Do the charges −1, −1 and 1.05 bind at masses 1, 2/3 and ∞?

In the 3D continuum (ħ = 1), three particles with masses 1, 2/3 and ∞ and charges −1, −1 and 1.05 have
H = p₁²/2 + 3p₂²/4 + 1/r₁₂ − 1.05/r₁₃ − 1.05/r₂₃.
E is the bottom of the spectrum, with particle 3 fixed.

Final and intermediate bounds are rounded outwards (lower ones down, upper ones up), with their coefficients rounded in the safe direction. Percentages come from the printed numbers.

1. The threshold. The atom 13 has reduced mass 1 and energy −0.55125 and the atom 23 has reduced mass 2/3 and energy −0.3675, so binding means E < −0.55125. Far away, particle 2 feels −1/(20r), which guarantees some binding but not how much.

2. One exponential. Any state's mean energy bounds E from above. Put r₁₂ = x + y, r₁₃ = x + z, r₂₃ = y + z, with volume r₁₂r₁₃r₂₃ dx dy dz. For the weight exp(−αx − βy − γz), let Π = αβγ. In units of 1/Π³, the overlap (the integral of 1) is 2(α + β + γ)(αβ + αγ + βγ) − 4Π, and the integral of 1/r₁₂ is 2α²β² + (α + β + γ)Π. By parts, ψ = e^(−F) has ⟨p²⟩ = ⟨∇²F⟩/2. Between two exponentials with exponents a, b and a′, b′ at a particle, its p² gives (a + b)(a′ + b′) − (ab′ + a′b)(1 − cos θ), with θ the angle there, and the integral of 1 − cos θ₁ is 4α²(β + γ). Take ψ = exp(−6r₁₃ − r₂₃/2).
ψ² has (α, β, γ) = (12, 1, 13), Π = 156 and overlap 2·26·181 − 4·156 = 8788. 1/r₁₂ gives 2·12² + 4056 = 4344, 1/r₁₃ gives 2·156² + 4056 = 52728 and 1/r₂₃ gives 2·13² + 4056 = 4394.
Then p₁² gives 6·52728 = 316368 and p₂² gives (1/2)·4394 = 2197. The kinetic energy is (1/2)·316368 + (3/4)·2197 = 639327/4 and the net attraction is −4344 + 1.05·52728 + 1.05·4394 = 55634.1.
Multiplying the exponents by λ gives ⟨H⟩ ≤ 18.1875λ² − 6.33068λ. At λ ≈ 0.1740, E ≤ −6.33068²/(4·18.1875) ≤ −0.55089. That is 0.065% above −0.55125.

3. Two exponentials. Take ψ = φ + χ, with φ = exp(−9r₁₃ − r₂₃) and χ = exp(2r₁₂ − 7r₁₃ − 7r₂₃).
φ² has (α, β, γ) = (18, 2, 20), Π = 720 and overlap 2·40·436 − 4·720 = 32000. 1/r₁₂ gives 2·36² + 28800 = 31392, 1/r₁₃ gives 2·360² + 28800 = 288000 and 1/r₂₃ gives 2·40² + 28800 = 32000.
Then p₁² gives 9·288000 = 2592000 and p₂² gives 32000. The kinetic energy is (1/2)·2592000 + (3/4)·32000 = 1320000 and the net attraction is −31392 + 1.05·288000 + 1.05·32000 = 304608.
φχ has (α, β, γ) = (14, 6, 24), Π = 2016 and overlap 2·44·564 − 4·2016 = 41568. 1/r₁₂ gives 2·84² + 88704 = 102816, 1/r₁₃ gives 2·336² + 88704 = 314496 and 1/r₂₃ gives 2·144² + 88704 = 130176. The three 1 − cos θ give 23520, 5472 and 46080.
Then p₁² gives 45·41568 + 18·23520 = 2293920 and p₂² gives 5·41568 + 2·5472 = 218784. The kinetic energy is (1/2)·2293920 + (3/4)·218784 = 1311048 and the net attraction is −102816 + 1.05·314496 + 1.05·130176 = 364089.6.
χ² has (α, β, γ) = (10, 10, 28), Π = 2800 and overlap 2·48·660 − 4·2800 = 52160. 1/r₁₂ gives 2·100² + 134400 = 154400, 1/r₁₃ gives 2·280² + 134400 = 291200 and 1/r₂₃ gives 2·280² + 134400 = 291200.
Then p₁² gives −2·154400 + 7·291200 = 1729600 and p₂² gives −2·154400 + 7·291200 = 1729600. The kinetic energy is (1/2)·1729600 + (3/4)·1729600 = 2162000 and the net attraction is −154400 + 1.05·291200 + 1.05·291200 = 457120.
Relative to φ², the other two have the weights 2·(5/14)³ ≈ 0.09110787 and (9/35)³ ≈ 0.01700292. The sums are about 36674.04 for the norm, 1476207 for the kinetic energy and 345551.8 for the attraction.
Multiplying the exponents by λ gives ⟨H⟩ ≤ 40.2521λ² − 9.42224λ. At λ ≈ 0.1170, E ≤ −9.42224²/(4·40.2521) ≤ −0.55139.

4. Bazley's lower bound. Without 1/r₁₂ the ground state is exp(−1.05r₁₃ − 0.7r₂₃), at −0.55125 − 0.3675 = −0.91875, and the next level is 0.275625 higher. The bare ground state has ⟨r₁₂⟩ = 3/2.1 + 3/1.4 − (3·1.05² + 7·1.05·0.7 + 3·0.7²)/(2·(7/4)³) = 463/175, so by Cauchy–Schwarz 1/r₁₂ is at least 1/(463/175) times its projector. That lifts this one state and leaves the next level where it is.
E ≥ −0.91875 + min(1/(463/175), 0.275625) ≥ −0.64313.

Result: −0.64313 ≤ E ≤ −0.55139. The system is bound by at least 0.55139 − 0.55125 = 0.00014, or about 0.025% of the atom's binding energy, which step 2's state missed. A large basis gives −0.55317 (uncertified), so the proof finds about 7.3% of the binding.
Step 3's state has ⟨1/r₁₂⟩ ≤ 0.139, ⟨1/r₁₃⟩ ≈ 1.03 and ⟨1/r₂₃⟩ ≈ 0.156. So it stays below −0.55125 while the coefficient of 1/r₁₂ is under 1 + 0.00014/0.139 ≥ 1.0010.

Second case. Three particles with masses 1, 2/3 and ∞ and charges −1, −1.05 and 1.05 have
H = p₁²/2 + 3p₂²/4 + 1.05/r₁₂ − 1.05/r₁₃ − 1.1025/r₂₃.

1. The threshold. The atom 13 has reduced mass 1 and energy −0.55125 and the atom 23 has reduced mass 2/3 and energy −0.40516875, so binding means E < −0.55125. Far away, particle 2 feels −0.0525/r, which guarantees some binding but not how much.

2. One exponential. Take ψ = exp(−6r₁₃ − r₂₃/2).
ψ² has (α, β, γ) = (12, 1, 13), Π = 156 and overlap 2·26·181 − 4·156 = 8788. 1/r₁₂ gives 2·12² + 4056 = 4344, 1/r₁₃ gives 2·156² + 4056 = 52728 and 1/r₂₃ gives 2·13² + 4056 = 4394.
Then p₁² gives 6·52728 = 316368 and p₂² gives (1/2)·4394 = 2197. The kinetic energy is (1/2)·316368 + (3/4)·2197 = 639327/4 and the net attraction is −1.05·4344 + 1.05·52728 + 1.1025·4394 = 55647.585.
Multiplying the exponents by λ gives ⟨H⟩ ≤ 18.1875λ² − 6.33222λ. At λ ≈ 0.1741, E ≤ −6.33222²/(4·18.1875) ≤ −0.55116. That is 0.016% above −0.55125.

3. Two exponentials. Take ψ = φ + 0.8χ, with φ = exp(3r₁₂ − 8r₁₃ − 8r₂₃) and χ = exp(−9r₁₃ − r₂₃).
φ² has (α, β, γ) = (10, 10, 32), Π = 3200 and overlap 2·52·740 − 4·3200 = 64160. 1/r₁₂ gives 2·100² + 166400 = 186400, 1/r₁₃ gives 2·320² + 166400 = 371200 and 1/r₂₃ gives 2·320² + 166400 = 371200.
Then p₁² gives −3·186400 + 8·371200 = 2410400 and p₂² gives −3·186400 + 8·371200 = 2410400. The kinetic energy is (1/2)·2410400 + (3/4)·2410400 = 3013000 and the net attraction is −1.05·186400 + 1.05·371200 + 1.1025·371200 = 603288.
φχ has (α, β, γ) = (14, 6, 26), Π = 2184 and overlap 2·46·604 − 4·2184 = 46832. 1/r₁₂ gives 2·84² + 100464 = 114576, 1/r₁₃ gives 2·364² + 100464 = 365456 and 1/r₂₃ gives 2·156² + 100464 = 149136. The three 1 − cos θ give 25088, 5760 and 54080.
Then p₁² gives 45·46832 + 27·25088 = 2784816 and p₂² gives 5·46832 + 3·5760 = 251440. The kinetic energy is (1/2)·2784816 + (3/4)·251440 = 1580988 and the net attraction is −1.05·114576 + 1.05·365456 + 1.1025·149136 = 427846.44.
χ² has (α, β, γ) = (18, 2, 20), Π = 720 and overlap 2·40·436 − 4·720 = 32000. 1/r₁₂ gives 2·36² + 28800 = 31392, 1/r₁₃ gives 2·360² + 28800 = 288000 and 1/r₂₃ gives 2·40² + 28800 = 32000.
Then p₁² gives 9·288000 = 2592000 and p₂² gives 32000. The kinetic energy is (1/2)·2592000 + (3/4)·32000 = 1320000 and the net attraction is −1.05·31392 + 1.05·288000 + 1.1025·32000 = 304718.4.
Relative to φ², the other two have the weights 1.6·(400/273)³ ≈ 5.0328272 and 0.64·(40/9)³ ≈ 56.186557. The sums are about 2097827 for the norm, 85136090 for the kinetic energy and 19877640 for the attraction.
Multiplying the exponents by λ gives ⟨H⟩ ≤ 40.5830λ² − 9.47534λ. At λ ≈ 0.1167, E ≤ −9.47534²/(4·40.5830) ≤ −0.55307.

4. Bazley's lower bound. Without 1.05/r₁₂ the ground state is exp(−1.05r₁₃ − 0.735r₂₃), at −0.55125 − 0.40516875 = −0.95641875, and the next level is 0.3038765625 higher. The bare ground state has ⟨r₁₂⟩ = 3/2.1 + 3/1.47 − (3·1.05² + 7·1.05·0.735 + 3·0.735²)/(2·1.785³) ≤ 2.562, so by Cauchy–Schwarz 1.05/r₁₂ is at least 1.05/2.562 times its projector.
E ≥ −0.95641875 + min(1.05/2.562, 0.3038765625) ≥ −0.65255.

Result: −0.65255 ≤ E ≤ −0.55307. The system is bound by at least 0.55307 − 0.55125 = 0.00182, or about 0.33% of the atom's binding energy, which step 2's state missed. A large basis gives −0.55417 (uncertified), so the proof finds about 62% of the binding.
Step 3's state has ⟨1/r₁₂⟩ ≤ 0.141, ⟨1/r₁₃⟩ ≈ 1.02 and ⟨1/r₂₃⟩ ≈ 0.162. So it stays below −0.55125 while the coefficient of 1/r₁₂ is under 1.05 + 0.00182/0.141 ≥ 1.062.